The three lowest ³P° levels of Be²⁺, with the repulsion screened at κ = 0.3

Two electrons move in continuous space around a fixed nucleus of charge 4. In atomic units,
H = p₁²/2 + p₂²/2 − 4/r₁ − 4/r₂ + exp(−0.3r₁₂)/r₁₂.
The ³P° sector has L = 1, odd parity and antisymmetry in the positions of 1 and 2. Its continuum starts at E∞ = −8, the 1s energy of Be³⁺. Enclose its lowest levels E₁ ≤ E₂ ≤ E₃, relative to the binding energies Bₖ = E∞ − Eₖ, taking the bound on E₄ from a homotopy.

Bounds and the final ranges are rounded outwards (lower ends down, upper ends up), but Ritz values along the path to the nearest. Gaps, shortfalls and margins come from the printed numbers, unless stated otherwise.

The start. Dropping exp(−0.3r₁₂)/r₁₂ leaves the hydrogenic H(0), whose lowest ³P° levels are at least −10.0000 (1s2p), −8.8889 (1s3p), −8.5000 (1s4p), −8.3200 (1s5p), −8.2223 (1s6p), −8.1633 (1s7p), −8.1250 (1s8p), −8.0988 (1s9p) and −8.0800 (1s10p).

The homotopy. H(t) = H(0) + t × exp(−0.3r₁₂)/r₁₂ increases with t, so a lower bound on a level holds for all later t. Each step picks a t at which level j is still under the known bound ρ on level j + 1, and bounds level j by Temple's inequality, Eⱼ ≥ ⟨H⟩ − σ²/(ρ − ⟨H⟩), for a function of 161 terms with variance σ². It starts from H(0)'s level 5, and rounds each bound down:
t | known | ⟨H(t)⟩ | σ² | new
1 | E₅ ≥ −8.2223 | −8.28021 | 4.74e-6 | E₄ ≥ −8.2803
So the index falls from 5 to 4, and that level's Ritz value at t = 1 is −8.2802.

The lowest Ritz values along the path, in the homotopy's space of 161 terms:
t | E₁ | E₂ | E₃ | E₄
0 | −10.0000 | −8.8889 | −8.5000 | −8.3200
0.25 | −9.8404 | −8.8356 | −8.4782 | −8.3095
0.5 | −9.6892 | −8.7857 | −8.4576 | −8.2994
0.75 | −9.5468 | −8.7389 | −8.4381 | −8.2896
1 | −9.4134 | −8.6952 | −8.4195 | −8.2802

Temple and Lehmann. Take the bound on E₄ as ρ = −8.2803. No level lies between E₃ and ρ, so (H − E₃)(H + 8.2803) ≥ 0. Any ψ with ⟨H⟩ < −8.2803 and variance σ² then gives E₃ ≥ ⟨H⟩ − σ²/(−8.2803 − ⟨H⟩). Temple's bound uses the third Rayleigh–Ritz function, and Lehmann's the function that maximizes the right-hand side, among
ψ = [w₂P(Ω) + w₁P(Ω − 2)] exp(−4r₁ − 0.75r₂) + w₂P(Ω − 2) exp(−6r₁ − 6r₂) − (1 ↔ 2),
where wⱼ = xⱼ + iyⱼ, and each P(n) is any polynomial of degree n in r₁, r₂, r₁₂ (absent for n < 0). The table gives the Ritz upper bound, that function's variance, the two lower bounds, and the gap from Lehmann to Ritz.
Ω | terms | Ritz | σ² | Temple | Lehmann | gap/B₃ | seconds
1 | 4 | −0.86 | 23.9 | – | – | – | 0.04
2 | 12 | −8.4099 | 0.0104 | −8.491 | −8.449 | 0.093 | 0.1
3 | 28 | −8.4192 | 0.00576 | −8.461 | −8.435 | 0.038 | 0.2
4 | 55 | −8.41941 | 0.00283 | −8.440 | −8.41978 | 8.8e-4 | 0.4
5 | 96 | −8.41949 | 6.93e-4 | −8.4245 | −8.41968 | 4.5e-4 | 1
6 | 154 | −8.419509 | 1.20e-4 | −8.42038 | −8.41962 | 2.6e-4 | 2
Up to Ω = 1 the Ritz value exceeds −8.2803, so no lower bound is given. Interval arithmetic certifies −8.41962 ≤ E₃ ≤ −8.419509, and the upper bound gives the scale B₃ ≈ 0.4195.

A certificate of 10 terms:
ψ = (1 − 0.63r₂ + 0.018r₁₂ − 0.005r₁₂² + 0.019r₂³ + 0.00062r₂r₁₂²) w₂ exp(−4r₁ − 0.75r₂) + (−0.026 + 0.0087r₂) w₁ exp(−4r₁ − 0.75r₂) + (0.57r₁ + 0.87r₁₂) w₂ exp(−6r₁ − 6r₂) − (1 ↔ 2)
has ⟨H⟩ ≈ −8.3954 and σ² ≈ 0.00464. Subtracting 0.00464/0.1151 gives E₃ ≥ −8.436, which is 0.039 B₃ short of the upper bound. Refitting without each term in turn, with unrounded coefficients, multiplies the shortfall by 7.3, 9.1, 1.0, 1.0, 16, 1.1, 1.1, 1.1, 1.1, 1.2.

Uncertified moments of three trial functions for E₃, where a cusp is the mean logarithmic slope of ψ at contact:
function | Ritz, Ω = 2 | Lehmann, Ω = 2 | Ritz, Ω = 6
⟨r₁⟩ = ⟨r₂⟩ | 4.086 | 4.125 | 3.546
⟨r₁₂⟩ | 7.808 | 7.884 | 6.734
⟨1/r₁₂⟩ | 0.1688 | 0.1556 | 0.2088
cusp in r₁ (Kato's value: −4) | −4.002 | −4.000 | −4.000

Level 2. The lower bound on E₃, rounded down, now serves as ρ = −8.42, with
ψ = [w₂P(Ω) + w₁P(Ω − 2)] exp(−4r₁ − 1.7r₂) + w₂P(Ω − 2) exp(−6r₁ − 6r₂) − (1 ↔ 2).
Ω | terms | Ritz | σ² | Temple | Lehmann | gap/B₂ | seconds
1 | 4 | −8.29 | 0.924 | – | – | – | 0.04
2 | 12 | −8.64 | 0.311 | −10.1 | −8.91 | 0.39 | 0.1
3 | 28 | −8.689 | 0.0593 | −8.91 | −8.703 | 0.020 | 0.2
4 | 55 | −8.6947 | 0.00833 | −8.726 | −8.6960 | 0.0019 | 0.5
5 | 96 | −8.695212 | 7.10e-4 | −8.6978 | −8.695293 | 1.2e-4 | 1
6 | 154 | −8.6952434 | 4.58e-5 | −8.69541 | −8.6952499 | 9.3e-6 | 3
Up to Ω = 1 the Ritz value exceeds −8.42, so no lower bound is given. At Ω = 2, by the unrounded values, Lehmann gives up about 0.020 in ⟨H⟩ to cut σ² from 0.311 to 0.0577. So −8.6952499 ≤ E₂ ≤ −8.6952434, and the upper bound gives the scale B₂ ≈ 0.6952.

A certificate of 9 terms:
ψ = (1 − 0.37r₂ + 0.12r₁₂ + 0.25r₂² − 0.043r₁r₂ + 0.048r₁r₁₂ − 0.032r₁₂² − 0.21r₂³ − 0.0017r₁r₂r₁₂) w₂ exp(−4r₁ − 1.7r₂) − (1 ↔ 2)
has ⟨H⟩ ≈ −8.6797 and σ² ≈ 0.0101. Subtracting 0.0101/0.2597 gives E₂ ≥ −8.719, which is 0.034 B₂ short of the upper bound. Refitted without each term in turn, the shortfall grows by factors of 16, 2.6, 2.7, 1.7, 1.2, 1.2, 2.2, 14, 1.0.

Where the slack in E₂ is. By quadrature, each range of the larger distance holds these shares of the Ritz function's probability and variance:
max(r₁, r₂) | probability at Ω = 5 | σ² at Ω = 2 | σ² at Ω = 5
below 0.1 | < 0.1% | 3.2% | 24.4%
0.1 to 0.7 | 2.6% | 71.2% | 46.7%
0.7 to 4 | 53.2% | 22.1% | 19.8%
4 to 10 | 44.2% | 3.5% | 8.9%
above 10 | < 0.1% | < 0.1% | 0.2%

Level 1. The lower bound on E₂, rounded down, now serves as ρ = −8.696, with
ψ = [w₂P(Ω) + w₁P(Ω − 2)] exp(−4r₁ − 2.5r₂) + w₂P(Ω − 2) exp(−6r₁ − 6r₂) − (1 ↔ 2).
Ω | terms | Ritz | σ² | Temple | Lehmann | gap/B₁ | seconds
0 | 1 | −9.06 | 1.28 | −12.6 | −12.6 | 2.5 | 0.02
1 | 4 | −9.36 | 0.261 | −9.76 | −9.53 | 0.12 | 0.03
2 | 12 | −9.4092 | 0.0644 | −9.500 | −9.4187 | 0.0067 | 0.1
3 | 28 | −9.41317 | 0.00671 | −9.4226 | −9.41393 | 5.4e-4 | 0.2
4 | 55 | −9.413426 | 3.85e-4 | −9.41397 | −9.413496 | 5.0e-5 | 0.5
5 | 96 | −9.4134362 | 2.74e-5 | −9.413475 | −9.4134461 | 7.0e-6 | 1
6 | 154 | −9.41343665 | 1.70e-6 | −9.4134391 | −9.4134379 | 8.8e-7 | 3
At Ω = 2, by the unrounded values, Lehmann gives up about 0.0070 in ⟨H⟩ to cut σ² from 0.0644 to 0.0116. So −9.4134379 ≤ E₁ ≤ −9.41343665, and the upper bound gives the scale B₁ ≈ 1.413.

A certificate of 8 terms:
ψ = (1 + 0.8r₂ + 0.24r₁₂ − 0.18r₁r₂ + 0.19r₁r₁₂ − 0.048r₁₂² + 0.36r₂³) w₂ exp(−4r₁ − 2.5r₂) + (0.028r₁₂) w₁ exp(−4r₁ − 2.5r₂) − (1 ↔ 2)
has ⟨H⟩ ≈ −9.41261 and σ² ≈ 0.00421. Subtracting 0.00421/0.71661 gives E₁ ≥ −9.4185, which is 0.0036 B₁ short of the upper bound. Refitted without each term in turn, the shortfall grows by factors of 72, 25, 5.0, 2.0, 2.1, 1.7, 21, 1.1.

What mattered for E₁. With the space at Ω = 5 restricted in one way at a time, the unrounded bounds lie this far from the unrounded Ritz value at Ω = 6, in units of B₁:
restriction | terms | Ritz above | Lehmann below
full space | 96 | 3.2e-7 | 6.7e-6
without exp(−6r₁ − 6r₂) | 76 | 1.6e-6 | 2.1e-5
no r₁₂ in P | 41 | 0.0011 | 0.020
even powers of r₁₂ in P | 60 | 8.0e-5 | 0.0063
P linear in r₁₂ | 68 | 1.5e-5 | 8.1e-4
P quadratic in r₁₂ | 84 | 6.7e-7 | 4.1e-5
only the factor w₂ | 76 | 4.7e-7 | 8.7e-6

What the starting level buys:
start at t = 0 | steps in t | E₄ ≥ | margin over E₃'s upper bound, in B₃
E₄ ≥ −8.32 | none | −8.32 | 0.24
E₅ ≥ −8.2223 | 1 | −8.2803 | 0.33
E₆ ≥ −8.1633 | 1, 1 | −8.2803 | 0.33
E₇ ≥ −8.125 | 1, 1, 1 | −8.2803 | 0.33
E₈ ≥ −8.0988 | 1, 1, 1, 1 | −8.2803 | 0.33
E₉ ≥ −8.08 | 1, 1, 1, 1, 1 | −8.2803 | 0.33

What follows. One unit of energy is about 27.211 eV, and the approximate values come from the lower ends. The last 2 columns show how far each lower bound falls short of the best upper one, divided by that level's scale.
k | Bₖ | ≈ Bₖ in eV | H(0) | Lehmann
1 | 1.41343665 to 1.41343790 | 38.5 | 0.42 | 8.8e-7
2 | 0.6952434 to 0.6952499 | 18.9 | 0.28 | 9.3e-6
3 | 0.419509 to 0.419620 | 11.4 | 0.19 | 2.6e-4
The fourth ³P° level is bound by at most 0.29.